A renormalized lower bound for a spin-½ chain with XYY, YYX, ZZ and Z terms

Each site n ∈ ℤ has a spin ½, with Pauli matrices Xₙ, Yₙ, Zₙ, and

H = Σₙ [XₙYₙ₊₁Yₙ₊₂ + YₙYₙ₊₁Xₙ₊₂ + 2 ZₙZₙ₊₁ + 1.5 Zₙ].

Bound the ground-state energy per site, e, by consistent marginals that a matrix-product tensor compresses.

Bounds are rounded outwards (lower ones down, upper ones up). Gaps come from the printed numbers.

Take the matrix-product state with A(↑) = [[−9, 7], [−7, 5]] and A(↓) = [[10, 7], [−7, −3]]. On the entries 11, 12, 22 of a symmetric M, its transfer map M → ΣAMAᵀ is [[181, 14, 98], [−7, −173, 14], [98, −28, 34]], with leading eigenvalue 230. Contracting with the fixed point [[0.667, 0], [0, 0.333]] (shown rounded) on both sides gives ⟨XₙYₙ₊₁Yₙ₊₂⟩ = −0.30475, ⟨YₙYₙ₊₁Xₙ₊₂⟩ = −0.30475, ⟨ZₙZₙ₊₁⟩ = −0.77757 and ⟨Zₙ⟩ = −0.05217, so e ≤ −2.242. Bond dimension χ = 48 gives e ≤ −2.458. The best product state found has −2.000, which puts the correlation energy at about 0.458. Gaps to −2.458, in brackets below, are fractions of that.

Minimizing the energy over density matrices of a window whose left and right marginals agree gives e ≥ −4.00001 on 3 sites (337%), −2.699 on 4 (53%), −2.699 on 5 (53%), −2.699 on 6 (53%) and −2.547 on 7 (19%), the last in 2 s.

Beyond six sites, keep only ω = (1⊗W⊗1)ρ(1⊗W⊗1)ᵀ, of side 4χ², where W sends the inner spins to the product of their matrices: ↑↑ → [[32, −28], [28, −24]], ↑↓ → [[−139, −84], [−105, −64]], ↓↑ → [[−139, 105], [84, −64]], ↓↓ → [[51, 49], [−49, −40]], and so on. If R and L multiply in one more spin's matrix on the right and on the left, the next length's ω′ ⪰ 0 has tr_right ω′ = (1⊗R)ω(1⊗R)ᵀ and tr_left ω′ = (L⊗1)ω(L⊗1)ᵀ. The true state meets all these conditions whatever the tensor, so each entry below is a lower bound on e. A column ends when it stalls, closes the gap or grows costly.

sites | side of ρ | the tensor above | a χ = 3 tensor with energy −2.278 | a χ = 4 tensor with energy −2.355
8 | 256 | −2.537 (17%), 0.2 s | −2.536 (17%), 0.5 s | −2.533 (16%), 3 s
12 | 4096 | −2.534 (17%), 0.2 s | −2.519 (13%), 1 s | −2.506 (10%), 10 s
16 | 65536 | −2.533 (16%), 0.3 s | −2.511 (12%), 2 s | −2.488 (6.6%), 15 s
24 | 2²⁴ | −2.531 (16%), 0.5 s | −2.509 (11%), 3 s | −2.485 (5.9%), 32 s
32 | 2³² | not run | −2.508 (11%), 5 s | not run

Compression leaves a gap of 0.027 at best in this table, 3.3 times smaller than the 0.089 of seven full sites. A random χ = 2 tensor gives −2.601 (31%) on 12 sites. Altogether −2.485 ≤ e ≤ −2.458. The lower bound comes from the table's entry for 24 sites and χ = 4, and the upper from the state with χ = 48, by separate certificates that are not printed.

uncertified mean | optimum on 24 sites, χ = 4 | a trial state of large χ
XₙYₙ₊₁Yₙ₊₂ | −0.4016 | −0.3800
YₙYₙ₊₁Xₙ₊₂ | −0.4016 | −0.3800
ZₙZₙ₊₁ | −0.8075 | −0.8158
Zₙ | −0.0443 | −0.0449